An off-centre donor in a flat parabolic wire

The confinement has ω_x = 4. In effective atomic units and without spin, H = ½p² + 8(x − 0.5)² − 1/r. Enclose E, the lowest level with even parity under y → −y, in the 2D continuum.

Bounds, including intermediate ones, are rounded outwards (lower ones down, upper ones up), and each ε up to which W ≥ 0 is proved is rounded down. Gaps and percentages come from the printed numbers.

Expanded, H = H₀ − 1/r with H₀ = ½p² + 8x² − 8x + 2. Its normal modes have Ω = 4 along x, and motion along y is free. So its spectrum in the sector starts at E₀ = 2.

Dropping the harmonic terms leaves the Coulomb level n = 1/2, so E ≥ −2. Giving 0.43p² to the attraction puts its level n = 1/2 at −2/0.86. Then H₀ − 0.43p² starts at 2·√0.14 ≥ 0.748. Together, E ≥ −1.578. From above, the trial function e^(−λr) with n, abs(m) = 1/2, 0 has ⟨H⟩ = 0.5λ² − 2λ + 2 + 6/λ², and λ = 2.6 gives E ≤ 1.068.

To prove E ≥ ε, show that H − ε has no negative eigenvalue. For a share t of the kinetic energy, write H − ε = [t(p² + λ²)/2 − 1/r] + W. The bracket is diagonal in the Sturmians, which are Coulomb functions with the common exponent λ and ⟨1/r⟩ = 1. Its entries are tλn − 1, with n = radial nodes + |m| + ½, so only the first few are negative. If W ≥ 0, then W ≥ WP(PWP)⁻¹PW for any projector P (Aronszajn), and with P on a few Sturmians that leaves a finite matrix. For one function φ, with w = ⟨s, Wφ⟩ on each Sturmian s, the determinant changes sign, so that one negative eigenvalue is lifted, if ⟨φ, Wφ⟩ + Σw²/(tλn − 1) < 0. Sturmians left out of a table have w = 0.

Take t = 0.34, λ = 3.5 and ε = −0.48. Then H₀ − 0.17p² starts at 2·√0.66 ≥ 1.6248. That is at least ε + tλ²/2 = 1.6025, so W ≥ 0. For the single Sturmian φ with n, abs(m) = 1/2, 0,
  Wφ = [1.155/r − 3.645 + 8x² − 8x]φ.
The table has each operator's element between s and φ at λ = 1. By scaling, w is their sum with the weights −3.645/3.5 ≈ −1.04143, 8/3.5³ ≈ 0.186589 and −8/3.5² ≈ −0.653061, plus 1.155 for s = φ.
s (n, abs(m)) | overlap | x² | x | w | tλn − 1 | w²/(tλn − 1)
1/2, 0 | 1/2 | 3/8 | 0 | 0.70426 | −0.405 | −1.2246
3/2, 0 | −1/2 | −9/8 | 0 | 0.31080 | 0.785 | 0.12305
3/2, 1 | 0 | 0 | 3/4 | −0.48980 | 0.785 | 0.30561
5/2, 0 | 0 | 9/8 | 0 | 0.20991 | 1.975 | 0.022310
5/2, 1 | 0 | 0 | −√3/4 | 0.28278 | 1.975 | 0.040488
5/2, 2 | 0 | 5√3/8 | 0 | 0.20199 | 1.975 | 0.020658
7/2, 0 | 0 | −3/8 | 0 | −0.069971 | 3.165 | 0.00155
7/2, 2 | 0 | −√15/8 | 0 | −0.090332 | 3.165 | 0.00258
The last column and ⟨φ, Wφ⟩ = 0.70426 add up to −0.0041 < 0. That lifts the bracket's only negative entry, so E ≥ −0.48.

A mixture φ = Σ c·s does better, at t = 0.39, λ = 3 and ε = −0.26. Then H₀ − 0.195p² starts at 2·√0.61 ≥ 1.5620. That covers ε + tλ²/2 = 1.495. With ⟨X⟩ for ⟨s, Xφ⟩ at λ = 3,
  w = ⟨s, Wφ⟩ = 1.83·n·c − 2.24⟨1⟩ + 8⟨x²⟩ − 8⟨x⟩.
s (n, abs(m)) | c | ⟨1⟩ | ⟨x²⟩ | ⟨x⟩ | w | tλn − 1 | w²/(tλn − 1)
1/2, 0 | 8 | 1.3333 | 0.11111 | 0.083333 | 4.5556 | −0.415 | −50.008
3/2, 0 | 0 | −1.3333 | −0.33333 | −0.25000 | 2.3200 | 0.755 | 7.1290
3/2, 1 | 1 | 0.50000 | 0.20833 | 0.66667 | −2.0417 | 0.755 | 5.5212
5/2, 0 | 0 | 0 | 0.333333 | 0.250000 | 0.66666 | 1.925 | 0.231
5/2, 1 | 0 | −0.288675 | −0.360844 | −0.384900 | 0.83908 | 1.925 | 0.36574
5/2, 2 | 0 | 0 | 0.320750 | 0.240563 | 0.64150 | 1.925 | 0.214
7/2, 0 | 0 | 0 | −0.11111 | −0.083333 | −0.22222 | 3.095 | 0.0160
7/2, 1 | 0 | 0 | 0.25516 | 0 | 2.0413 | 3.095 | 1.3463
7/2, 2 | 0 | 0 | −0.14344 | −0.10758 | −0.28688 | 3.095 | 0.0266
7/2, 3 | 0 | 0 | 0.15372 | 0 | 1.2298 | 3.095 | 0.48866
9/2, 1 | 0 | 0 | −0.065881 | 0 | −0.52705 | 4.265 | 0.0651
9/2, 3 | 0 | 0 | −0.058101 | 0 | −0.46481 | 4.265 | 0.0507
Here Σ cw = 34.40 and the last column sums to −34.55. Their total is negative, so E ≥ −0.26.

Now P takes all Sturmians with n ≤ N. The upper bound is Rayleigh–Ritz's in the same shells, with its own λ, and both are checked in interval arithmetic.
N | functions | λ | t | lower | upper | gap/binding | seconds, given λ
1/2 | 1 | 3.5 | 0.34 | −0.48 | 1.1 | 0.75 | 0.01
3/2 | 3 | 3 | 0.39 | −0.22 | 0.04 | 0.12 | 0.01
5/2 | 6 | 4.5 | 0.193 | −0.160 | −0.033 | 0.060 | 0.01
9/2 | 15 | 4.5 | 0.189 | −0.119 | −0.0984 | 0.0098 | 0.02
13/2 | 28 | 4.5 | 0.188 | −0.1091 | −0.1058 | 0.0016 | 0.02
19/2 | 55 | 4.5 | 0.188 | −0.10721 | −0.106888 | 1.5e-4 | 0.03
27/2 | 105 | 5 | 0.155 | −0.106981 | −0.1069650 | 7.6e-6 | 0.04
39/2 | 210 | 5 | 0.15 | −0.10696874 | −0.10696843 | 1.5e-7 | 0.07
The binding energy obeys 2.10696843 ≤ E₀ − E ≤ 2.10696874, and relative gaps use its lower end. The earlier lower bounds fall short of the best upper one by 90% (free atom), 70% (shared kinetic energy), 18% (one-function projection) and 7.3% (mixture).

Perturbation theory from −2 adds 3.5 at first order, and −159/64 (|m| = 0), −5.25 (|m| = 1) and −85/64 (|m| = 2) at second order. Its total, −7.56, is below the best lower bound by 354% of the binding energy.

Keeping only the lowest angular momenta, at N = 19/2 and the same λ, with t searched afresh:
max abs(m) | its weight in ψ at N = 39/2 (uncertified) | lower | upper
0 | 0.8393 | −0.47 | 1.0
1 | 0.1490 | −0.139 | −0.050
2 | 0.0039 | −0.136 | −0.053
3 | 0.0070 | −0.1148 | −0.0990
4 | 1.5e-4 | −0.1108 | −0.1012

At N = 19/2 and λ = 4.5, a small t leaves more Sturmians with tλn < 1, and a large t makes W ≥ 0 fail sooner:
t | 1/(tλ) | W ≥ 0 is proved up to ε = | lower
0.02 | 11.1 | 1.777 | none found
0.05 | 4.44 | 1.443 | −0.1099
0.1 | 2.22 | 0.884 | −0.10790
0.188 | 1.18 | −0.102 | −0.10721
0.37 | 0.601 | −2.159 | −2.16

The best Ritz function's moments (uncertified), with the first trial's in brackets, are ⟨1/r⟩ ≈ 3.64 (5.20), ⟨x²⟩ ≈ 0.189 (0.111), ⟨y²⟩ ≈ 0.212 (0.111) and ⟨x⟩ ≈ 0.275 (0).

Other levels, bounded the same way:
sector | level | lower | upper | level − E ≥ | ≤
odd in y | 1 | 1.6413 | 1.6447 | 1.7482 | 1.7517

Varying the offset, which leaves E₀ the same:
offset | binding at least | at most
0.05 | 3.1427 | 3.1428
0.3 | 2.7459 | 2.7460
0.5 | 2.1069 | 2.1070
0.65 | 1.5704 | 1.5706